Band bottom of a rectangular array of quantum dots with plane group p2mm

A particle in the infinite continuum has H = −∇²/(4π²) + V. The cell is spanned by perpendicular vectors of lengths 1 and 1.25. With centres in fractional coordinates, V = −1 in squares of side 0.2 (parallel to the axes) centred at (0.2, 0.2), (0.2, 0.8), (0.8, 0.2) and (0.8, 0.8); and V = 0 elsewhere. Bound its least energy E₀.

Bounds are rounded outwards (lower ones down, upper ones up), and each term in a sum's upper bound is rounded up. Percentage widths come from the printed numbers.

The squares fill f = 4×0.2²/1.25 ≈ 0.1280 of the cell. So ⟨V⟩ ≈ −0.12800, its variance is σ² ≈ 0.11162, and −1 ≤ E₀ ≤ −0.1280. Wave vectors are listed in the reciprocal basis, so exp(2πi G·r) is periodic for integers G = (h, j), and |G|² = h² + 0.64j². The ground state is periodic, and every wave but the constant has kinetic energy t = |G|² ≥ 0.64. Temple's bound fails, since 0.64 − 1 doesn't exceed ⟨V⟩. Capping all those t at 0.64 lowers H to 0.64 + V minus 0.64 times the projector on the constant. So E is a lower bound if 0.64 + V − E is positive, with harmonic mean at least 0.64. At E = −0.5182 that mean is 1/(0.128/0.1582 + 0.872/1.1582) ≈ 0.64021.

The Fourier coefficients are V(G) = V f F S, where F is the product of sin x/x at x = π × side × each Cartesian component of G, and S is the mean of exp(−2πi G·r) over the centres. Let w sum |V(G)|² over a set of equivalent G, so that by Parseval the w total σ². Off the constant, H ≥ t − 1, so by the Schur complement any E below −0.36 with Σ w/(t − 1 − E) ≤ ⟨V⟩ − E is a lower bound. Try E = −0.3736, with F and w calculated from unrounded values:

G | count | t | F | S | w | w/(t − 0.6264) ≤
(0, 1) | 2 | 0.64 | 0.958 | 0.309 | 0.0028743 | 0.21135
(1, 0) | 2 | 1 | 0.935 | 0.309 | 0.002738 | 0.00733
(1, 1) | 4 | 1.64 | 0.897 | 0.095 | 0.000480 | 0.00048
(0, 2) | 2 | 2.56 | 0.840 | −0.809 | 0.01513 | 0.00783
(1, 2) | 4 | 3.56 | 0.786 | −0.25 | 0.00253 | 0.00087
(2, 0) | 2 | 4 | 0.757 | −0.809 | 0.01228 | 0.00365
(2, 1) | 4 | 4.64 | 0.725 | −0.25 | 0.00216 | 0.00054
(0, 3) | 2 | 5.76 | 0.662 | −0.809 | 0.009394 | 0.00183

The remaining 0.06403, or 57% of σ², has t ≥ 6.56 and adds at most 0.01080. The total, 0.24468, is under ⟨V⟩ − E ≥ 0.24559, so E₀ ≥ −0.3736, which beats −0.5182.

Now keep all waves below t = Λ, and write [g] for a function's matrix in them. Schur's bound subtracts ([V²] − [V]²)/(Λ − 1 − E) from [V]. Capping the kinetic energy at Λ replaces [V] by [1/(Λ + V − E)]⁻¹ − Λ + E, since a positive g is at least [1/g]⁻¹. Either way, E is a lower bound if t plus that matrix has no eigenvalue below E.

waves | Λ | Ritz (upper) | Schur | capped | width/(⟨V⟩ − E₀) | time
1 | 0.640 | −0.12 | −0.60 | −0.52 | 1486% | 3 ms
9 | 2.56 | −0.134 | −0.202 | −0.196 | 230% | 3 ms
23 | 6.56 | −0.148 | −0.164 | −0.163 | 56% | 3 ms
71 | 18.6 | −0.1544 | −0.1564 | −0.1564 | 7.4% | 8 ms
199 | 51.6 | −0.15473 | −0.15525 | −0.15525 | 1.9% | 48 ms
603 | 153 | −0.154910 | −0.155000 | −0.155000 | 0.33% | 0.5 s

So −0.155000 ≤ E₀ ≤ −0.154910. The table's percentages take ⟨V⟩ − E₀ as 0.02691. From 71 waves on, the width falls about as Λ^−1.5. The Ritz state has kinetic energy 0.030, and 18% of its weight in the squares, which fill 13%.

Second-order perturbation theory has Σw/t ≈ 0.00449 + 0.00274 + 0.00029 + 0.00591 + 0.00071 + 0.00307 + 0.00047 + 0.00163, plus at most 0.00977. Its energy, in [−0.1571, −0.1473], isn't placed on either side of E₀ by these bounds.

At other strengths:

V scaled by | ⟨V⟩ | capped, one wave | E₀ from 199 waves
−1 | 0.1280 | 0.0515 | [0.10663, 0.10693]
0.25 | −0.0320 | −0.0469 | [−0.03356, −0.03353]
1 | −0.1280 | −0.5182 | [−0.15525, −0.15473]
4 | −0.5120 | −3.4549 | [−1.079, −1.063]